An exciton in a polarizable monolayer in a magnetic field

The Rytova–Keldysh attraction with screening length r₀ = 2 is v = ∫₀^∞ e^(−t) dt/√(r² + 4t²). In excitonic units the relative motion in the continuum plane has H = −½∇² + V, with V = −v + 0.0000125r² for equal masses and zero pseudomomentum in a field B = 0.01. Enclose E, the second level with angular momentum m = 0.

Bounds are rounded outwards (lower ones down, upper ones up), and coefficients so as to lower each tangent and raise the parabola. Gaps and percentages come from the printed numbers.

Near 0, v ≈ 0.5 ln(2.246/r) + 0.25r, and far out v ≈ 1/r − 4/r³. Since V ≥ −1/r, the Coulomb level with one node, n = 3/2, gives E ≥ −1²/(2·1.5²) = −2/9. V is convex in 1/r, so it lies above its tangent at r = 3.3, −0.0502 − 0.6852/r. Hence E ≥ −0.0502 − 0.6852²/(2·1.5²) ≥ −0.1546. V is concave in r², so it lies below the parabola −0.1495 + 0.0005429r² that touches at r = 9.5. Its frequency is ω = √0.0010858, so E ≤ −0.1495 + 3ω ≤ −0.0506.

Some values, each from the unrounded v:
r | r·v | V | tangent | parabola
0.2 | 0.251 | −1.25 | −3.48 | −0.149
0.7 | 0.506 | −0.723 | −1.03 | −0.149
2 | 0.755 | −0.377 | −0.393 | −0.147
3 | 0.835 | −0.278 | −0.279 | −0.145
5 | 0.911 | −0.182 | −0.187 | −0.136
7 | 0.945 | −0.134 | −0.148 | −0.123
10 | 0.968 | −0.0956 | −0.119 | −0.0952
20 | 0.991 | −0.0445 | −0.0845 | 0.0677
30 | 0.996 | −0.0219 | −0.0730 | 0.339

Temple's E ≥ ⟨H⟩ − variance/(ρ − ⟨H⟩) needs a floor ρ under all but two levels of m = 0. The tangent at r = 7, with n = 5/2, gives −0.0101 − 0.87²/(2·2.5²) ≥ −0.0707. That is used as ρ.

Lehmann's and Ritz's bounds from (1 + αr)exp(−αr), with a geometric sequence of α chosen afresh in each row. The moments (uncertified) are Ritz's, and the variance is that of the mixture with the highest Temple bound. Gaps are relative to the last ⟨v⟩.
functions | first α | ratio | ⟨r⟩ | ⟨v⟩ | variance | lower | upper | gap/⟨v⟩ | seconds, given the α
2 | 0.28 | 3 | 7.42 | 0.170 | 3.9e-4 | −0.118 | −0.106 | 0.066 | 0.07
3 | 0.33 | 2 | 7.16 | 0.172 | 2.2e-4 | −0.1133 | −0.1072 | 0.034 | 0.03
4 | 0.4 | 1.5 | 6.70 | 0.181 | 1.4e-4 | −0.1117 | −0.1079 | 0.021 | 0.04
6 | 0.4 | 1.5 | 6.66 | 0.182 | 3.4e-5 | −0.10886 | −0.10802 | 0.0046 | 0.05
9 | 0.4 | 1.5 | 6.64 | 0.182 | 4.2e-6 | −0.10813 | −0.10802 | 6.0e-4 | 0.07
13 | 0.2 | 1.5 | 6.62 | 0.182 | 1.2e-6 | −0.108069 | −0.108040 | 1.6e-4 | 0.2
18 | 0.08 | 1.5 | 6.62 | 0.182 | 4.8e-8 | −0.1080437 | −0.1080423 | 7.7e-6 | 0.1

So −0.1080437 ≤ E ≤ −0.1080423. Half of the variance comes from r < 0.67 with two functions, and from r < 0.0014 with 18. Relative to ⟨v⟩, the earlier lower bounds fall short of the best upper one by 63% (Coulomb) and 26% (tangent).

Some low levels:
m, level | tangent | parabola | lower | upper
0, 1 | −0.4776 | −0.2526 | −0.37458 | −0.37457
1, 1 | −0.1546 | −0.1017 | −0.14131 | −0.14130
0, 2 | −0.1546 | −0.0506 | −0.10805 | −0.10804
2, 1 | −0.0707 | −0.0506 | −0.06759 | −0.06758
1, 2 | −0.0707 | −0.0271 | −0.05963 | −0.05962
0, 3 | −0.0707 | −0.0133 | −0.04827 | −0.04825
So 2p lies at least 0.0332 below 2s.